Weighted clusters for the spin-1/2 Heisenberg model in a field on a modulated kagome lattice, J = (0.5, 1, 0.4), h = 0.8

Spins 1/2 sit on an infinite kagome lattice with a periodic pattern of couplings. Its 2D cell has nine sites (A1 to A6, B1 to B3), and B3(0,−1) is B3 shifted by (0,−1) cells. Each cell's 18 bonds form three symmetry classes:
class 1, J₁ = 0.5: A1–B1, A2–B2, A3–B2, A4–B3, A5–B1, A6–B3 (making three-site paths)
class 2, J₂ = 1: A1–B3(0,−1), A2–B1, A3–B1(−1,1), A4–B2, A5–B3, A6–B2(1,0) (making three-site paths)
class 3, J₃ = 0.4: A1–A2, A1–A4(0,−1), A2–A6(−1,0), A3–A4, A3–A5(−1,1), A5–A6 (making hexagons)
H = Σ J Sᵢ·Sⱼ − h Σ Sᶻᵢ counts each bond once, with h = 0.8 and ħ = 1. Bound the ground-state energy per site, e.

Bounds are rounded outwards (lower ones down, upper ones up), and the levels in the term-by-term sum down. Unless stated otherwise, gaps and percentages come from the printed numbers.

Let c₁, c₂, c₃ be the means of ⟨S·S⟩ over each class and m(A), m(B) those of ⟨Sᶻ⟩ over each letter's sites. Then e = (1/3)c₁ + (2/3)c₂ + (4/15)c₃ − (8/15)m(A) − (4/15)m(B). Let each bond take the field (8/23)|J| from an A site and (4/15)|J| from a B site. One bond splits by its total Sᶻ, with levels −0.125 ± √(0.25² + (7/345)²), −79/2760, 769/2760 in class 1; −0.25 ± √(0.5² + (14/345)²), −79/1380, 769/1380 in class 2; −0.3, 0.1, −9/230, 11/46 in class 3. Term by term, e ≥ −(2/3) × 0.3759 − (2/3) × 0.7517 − (2/3) × 0.3 > −0.9518.

Any state bounds e from above. These repeat a unit along the given cell vectors, perhaps with commuting or disjoint gates on top, so that interval arithmetic can evaluate them on the infinite lattice.
optimized unit | repeated by | e ≤
nine unentangled spins | (1,0) (0,1) | −0.3169
nine spins with 18 commuting gates exp(−iθSᶻSᶻ), one a bond, in local axes | (1,0) (0,1) | −0.4471
one 15-site and one 12-site cluster | (1,0) (1,−3) | −0.4616
one 15-site and one 12-site cluster joined by six 4-site and one 3-site gate | (1,1) (1,−2) | −0.4646

For Anderson's cluster bound, spread one cell's total couplings, 3 for c₁, 6 for c₂, 2.4 for c₃, −4.8 for m(A) and −2.4 for m(B), over the matching terms in a cluster, to make an operator W. Averaged over its symmetry copies, ⟨W⟩ = 9e in the ground state, so e ≥ λ/9 for its lowest eigenvalue λ. The weights can be tuned, and other terms added with weights that cancel over equivalent places, since neither changes that average. These are six of 50 clusters tried with tuned weights, each the best trade-off of bound and simplicity in its size range, except V, picked as a weaker contrast:
I, B1 with its four neighbours: B1, A2, A3(1,−1), A1, A5
II, B1 with its four neighbours and two further sites: B1, A2, A3(1,−1), A1, A5, B2, B2(1,−1)
III, B1 with its four neighbours and four further sites: B1, A2, A3(1,−1), A1, A5, B3, B3(0,−1), B2, B2(1,−1)
IV, a hexagon with its six neighbours: A1, B1, A3(1,−1), B2(1,−1), A6(0,−1), B3(0,−1), A2, A5(0,−1), A4(1,−1), A5, A4(0,−1), A2(1,−1)
V, a class-3 hexagon with its six neighbours: A1, A2, A6(−1,0), A5(−1,0), A3(0,−1), A4(0,−1), B1, B2, B1(−1,0), B2(0,−1), B3(−1,0), B3(0,−1)
VI, B1 with its four neighbours and eight further sites: B1, A2, A3(1,−1), A1, A5, B2, B2(1,−1), A6(−1,0), A4(1,−1), B3, B3(0,−1), A6, A4(0,−1)

The table has certified lower bounds on e, with the number of free weights in brackets. The gap is from a row's best bound to the best trial state's energy, relative to that energy's magnitude, 0.4646.
cluster | sites | bonds by class | equal weights | tuned weights | added pair terms | added three-site terms | gap | seconds
I | 5 | 2+2+2 | −0.5028 | −0.4787 (1) | none free | none free | 3.0% | 0.1
II | 7 | 4+2+2 | −0.5905 | −0.4713 (3) | −0.4712 (5) | none free | 1.4% | 0.3
III | 9 | 4+4+2 | −0.5461 | −0.4695 (5) | −0.4688 (15) | −0.4684 (29) | 0.82% | 1
IV | 12 | 6+6+6 | −0.4916 | −0.4670 (5) | −0.4664 (13) | −0.4663 (31) | 0.37% | 5
V | 12 | 6+6+6 | −0.5315 | none free | none free | none free | 14% | 0.4
VI | 13 | 6+6+6 | −0.5538 | −0.4676 (11) | −0.4668 (39) | not run | 0.47% | 12
On IV, tuned weights close 91% of the gap from −0.4916, added pair terms 2.2% and added three-site terms 0.37%. The 9 sites of III beat the 12 of V by 0.0631.

Number the sites of IV from 1 to 12. Each row's terms share its weight evenly.
for | terms | equal weight | mean in a ground state of that W | tuned weight
c₁ | 1–2, 3–4, 5–6 | 1.5 | −0.127 | 2.2
c₁ | 2–10, 4–12, 6–11 | 1.5 | −0.157 | 0.8
c₂ | 1–6, 2–3, 4–5 | 3 | −0.522 | 4.3
c₂ | 2–7, 4–9, 6–8 | 3 | −0.441 | 1.7
c₃ | 1–7, 3–9, 5–8 | 1.2 | 0.123 | 1.5
c₃ | 1–11, 3–10, 5–12 | 1.2 | 0.185 | 0.9
m(A) | 1, 3, 5 | −1.6 | 0.299 | −4.4
m(A) | 7, 8, 9 | −1.6 | 0.363 | −0.2
m(A) | 10, 11, 12 | −1.6 | 0.491 | −0.2
m(B) | 2, 4, 6 | −2.4 | −0.153 | −2.4
Equal weights let m(A) be 0.299 on site 1 but 0.491 on the equivalent site 10. Tuning gives these two terms the weights −1.5 and −0.067, and both means become 0.358 in a mixture of the tuned W's lowest states. For total Sᶻ = 1, 2, 3, 4, 5, W's lowest levels are −4.1980, −4.2009, −4.2042, −3.4466, −2.2513, and no other sector goes below the least of them. With these rounded weights, interval Cholesky factorization proves W ≥ −4.2042, so e ≥ −0.4672. The table's −0.4670 comes from a separate certificate, with the weights tuned to seven decimals.

That optimum still tells apart operators that the lattice makes equivalent. Added terms equalize the sets (a) and (b) in turn, each the best of up to four tried, using two of the eight further free weights.
set | added terms | mean just before its turn | weight
(a) | Sᶻ₁Sᶻ₃, Sᶻ₁Sᶻ₅, Sᶻ₃Sᶻ₅ | 0.134 | −0.881
(a) | Sᶻ₇Sᶻ₁₀, Sᶻ₈Sᶻ₁₁, Sᶻ₉Sᶻ₁₂ | 0.146 | 0.881
(b) | SˣSˣ + SʸSʸ on 1–2, 3–4, 5–6 | −0.070 | 0.531
(b) | SˣSˣ + SʸSʸ on 2–10, 4–12, 6–11 | −0.073 | −0.531
The ten earlier weights are now 1.58, 1.42, 4.355, 1.645, 1.212, 1.188, −4.003, −0.322, −0.475, −2.4. With this rounding, W ≥ −4.1985, so e ≥ −0.4665, a gain of 0.0007. With unrounded weights, the two steps bring 77% and 23% of the gain. The table's −0.4664 comes from a separate certificate, with all 13 free weights tuned to seven decimals.

The best lower bound is the table's entry for IV with added three-site terms, whose certificate isn't printed. So −0.4663 ≤ e ≤ −0.4646. Diagonalizing 9 sites with periods (1,0) (0,1) gives an uncertified −0.4676, which the lower bound rules out for the infinite lattice.

Retuning cluster IV, without added terms, at other values of h gives these bounds, beside some of its uncertified means:
h | e ≥ | m(A) | m(B)
0.2 | −0.3716 | 0.16 | −0.09
0.4 | −0.4002 | 0.36 | −0.22
0.6 | −0.4336 | 0.36 | −0.22
1 | −0.5006 | 0.36 | −0.21
1.2 | −0.5343 | 0.36 | −0.21
1.6 | −0.6084 | 0.37 | −0.06
Used as a trial state at another h, the original ground state has energy e + (−(2/3)m(A) − (1/3)m(B))(h − 0.8), which can't be below that row's bound. Since e ≤ −0.4646, h = 1.2 gives (2/3)m(A) + (1/3)m(B) ≤ (−0.5343 + 0.4646)/(−0.4) ≤ 0.175 and h = 0.4 gives (2/3)m(A) + (1/3)m(B) ≥ (−0.4002 + 0.4646)/0.4 ≥ 0.161.